Is there a complete gap above band 4 of a simple cubic lattice with space group P2₁3?

An atom in the infinite continuum has H = −∇² + V with

V = −0.5 [sin(x + y) + sin(x − y) + cyclic] − 2.5 sin x sin y sin z.

Lengths are in units of a/2π and energies of (2πħ/a)²/2m, for a cube of side a. Reciprocal vectors G = (h, j, l) have integer entries, and |G|² = h² + j² + l². Bound Δ = min E₅(k) − max E₄(k), over the whole Brillouin zone of the primitive cell. “+ cyclic” adds the two images, under x → y → z → x, of all the terms before it in its sum.

Bounds are rounded outwards (lower ones down, upper ones up), and squared distances are rounded up. Percentages and bounds on Δ come from the printed numbers, unless marked “before rounding” or “by slope”.

Term by term V ≥ −(0.5×6 + 2.5×1) = −5.5, and subdividing the cell proves V ≥ v = −3.04. Treated as separate oscillators (uncertified), the wells give Δ ≈ 2.3.

well at (in units of π) | per primitive cell | V | curvatures κ | quanta √(2κ) | lowest level
(0.39, 0.39, 0.39) | 4 | −3.04 | 2.67, 2.67, 2.80 | 2.31, 2.31, 2.37 | 0.46

Symmetry and time reversal leave 1/24 of the zone, a polyhedron with corners Γ = (0, 0, 0), X = (1/2, 0, 0), M = (1/2, 1/2, 0), M′ = (1/2, 0, 1/2) and R = (1/2, 1/2, 1/2), where |k|² ≤ 3/4. Plane waves up to a cutoff give upper bounds. On the rest H(k) ≥ d(G) = (|G| − |k|max)² − 3.04. If every d exceeds 1, subtracting Σ V|G⟩⟨G|V/(d − 1) over them (Schur) gives a lower matrix, whose levels below 1 are lower bounds at every k. Where a coarse search puts the edges, the two matrices give:

G² up to | waves | least d | E₄ at (1/4, 0, 0) | E₅ at (1/4, 1/4, 1/4)
3 | 27 | (√4 − 0.866)² − 3.04 ≈ −1.8 | ≤ 0.258, no lower bound | ≤ 0.918, no lower bound
6 | 81 | (√8 − 0.866)² − 3.04 ≈ 0.8 | ≤ 0.081, no lower bound | ≤ 0.781, no lower bound
10 | 147 | (√11 − 0.866)² − 3.04 ≈ 3.0 | [0.045, 0.060] | [0.747, 0.760]
16 | 257 | (√17 − 0.866)² − 3.04 ≈ 7.6 | [0.05630, 0.05673] | [0.75587, 0.75644]

With 257 waves, the symmetry points and corners show that Δ ≤ 0.787 − 0.045 = 0.742:

k | levels for V = 0 | lower bands, roughly | E₄ | E₅
Γ | 0, 1 (×6) | −0.58, −0.03, −0.03 | [−0.034, −0.033] | [0.854, 0.855]
X | 1/4 (×2), 5/4 (×8) | −0.40, −0.40, 0.05 | [0.045, 0.047] | [0.806, 0.808]
M | 1/2 (×4), 3/2 (×8) | −0.32, −0.32, −0.10 | [−0.098, −0.096] | [0.893, 0.895]
R | 3/4 (×8) | −0.20, −0.20, −0.20 | [−0.203, −0.201] | [0.785, 0.787]

In between, use that H(k) − |k|² is affine in k. Cut the domain into eight cells and freeze the four lowest states of each centre. Their top Ritz value is at least E₄ and convex in k, so the corners prove E₄ ≤ 0.214:

corners (worst 6 cells) | top Ritz value there
(1/4, 0, 1/4), X, M′, (1/4, 1/4, 1/4) | 0.084, 0.214, 0.024, 0.101
(1/4, 1/4, 0), X, M, (1/4, 1/4, 1/4) | 0.085, 0.203, 0.021, 0.099
Γ, X, (1/4, 0, 1/4), (1/4, 1/4, 1/4) | 0.153, 0.200, 0.094, 0.125
(1/4, 1/4, 1/4), X, M′, (1/2, 1/4, 1/4) | 0.090, 0.195, 0.023, −0.025
(1/4, 1/4, 1/4), X, M, (1/2, 1/4, 1/4) | 0.089, 0.192, 0.024, −0.023
Γ, X, (1/4, 1/4, 0), (1/4, 1/4, 1/4) | 0.156, 0.183, 0.090, 0.125

For E₅, cut the domain afresh, and in each cell add to the lower matrix a large multiple of the projector on the centre's four lowest states. That has rank four, so the least eigenvalue μ is still at most E₅. For any point c, μ − |k − c|² is concave in k, so its least value at the corners bounds the whole cell. With rounded entries this gives E₅ ≥ 0.638:

corners (worst 6 cells) | μ there | c | squared distance to c | least difference
(1/4, 1/4, 1/4), (1/2, 1/4, 1/4), M, R | 0.711, 0.757, 0.807, 0.671 | (0.41, 0.41, 0.39) | 0.071, 0.054, 0.169, 0.029 | 0.638
Γ, X, (1/4, 0, 1/4), (1/4, 1/4, 1/4) | 0.713, 0.704, 0.761, 0.712 | (0.26, 0.06, 0.06) | 0.075, 0.065, 0.040, 0.073 | 0.638
Γ, X, (1/4, 1/4, 0), (1/4, 1/4, 1/4) | 0.712, 0.710, 0.757, 0.711 | (0.25, 0.06, 0.06) | 0.070, 0.070, 0.040, 0.073 | 0.638
(1/4, 1/4, 1/4), (1/2, 1/4, 1/4), M′, R | 0.711, 0.756, 0.805, 0.671 | (0.41, 0.38, 0.41) | 0.069, 0.051, 0.161, 0.031 | 0.640
(1/4, 0, 1/4), X, M′, (1/4, 1/4, 1/4) | 0.762, 0.689, 0.816, 0.700 | (0.38, 0.12, 0.12) | 0.049, 0.044, 0.174, 0.051 | 0.642
(1/4, 1/4, 1/4), X, M′, (1/2, 1/4, 1/4) | 0.705, 0.705, 0.820, 0.754 | (0.38, 0.12, 0.14) | 0.046, 0.049, 0.159, 0.044 | 0.656

Conversely, E₄ ≥ 0.0618 at (5/16, 1/16, 0) and E₅ ≤ 0.7355 at (23/64, 23/64, 23/64), both found by the bisection below, so Δ ≤ 0.6737. The slack is the distance to that, as a share of its size. Now bisect the worst cell repeatedly, each half keeping its parent's bound if that is better. Here the corner values and distances aren't rounded. For comparison, the last column uses only that √(E + 3.04) has slope at most 1 in k, with at least as many cells.

cells | max E₄ ≤ | min E₅ ≥ | Δ ≥ | slack | time | Δ ≥, by slope
2 + 2 | 0.462 | 0.360 | −0.102 | 115% | 0.4 s | −2.690
8 + 8 | 0.214 | 0.639 | 0.425 | 37% | 1.9 s | −1.426
40 + 40 | 0.105 | 0.712 | 0.607 | 9.9% | 10 s | −0.638
200 + 200 | 0.073 | 0.734 | 0.661 | 1.9% | 50 s | −0.063
800 + 200 | 0.0642 | 0.7344 | 0.6702 | 0.52% | 74 s | 0.245

So 0.6702 ≤ Δ ≤ 0.6737, and the gap is complete. Before rounding, the cutoff's uncertainty in the two levels behind the upper bound makes up 35% of this interval. The cells that could still hold the edges are too spread out to locate them. The symmetry points and corners alone overestimate Δ by at least 0.785 − 0.047 − 0.6737 = 0.0643. The oscillator estimate is about 3.4 times the gap.

The same proof at other depths gives:

V scaled by | max E₄ | min E₅ | Δ
0.25 | [1.031, 1.035] | [0.821, 0.823] | [−0.214, −0.208]
0.5 | [0.756, 0.763] | [0.852, 0.855] | [0.089, 0.099]
0.75 | [0.429, 0.439] | [0.825, 0.826] | [0.386, 0.397]
1 | [0.0618, 0.0642] | [0.7344, 0.7355] | [0.6702, 0.6737]

The gap opens between 0.25 and 0.5 times this depth.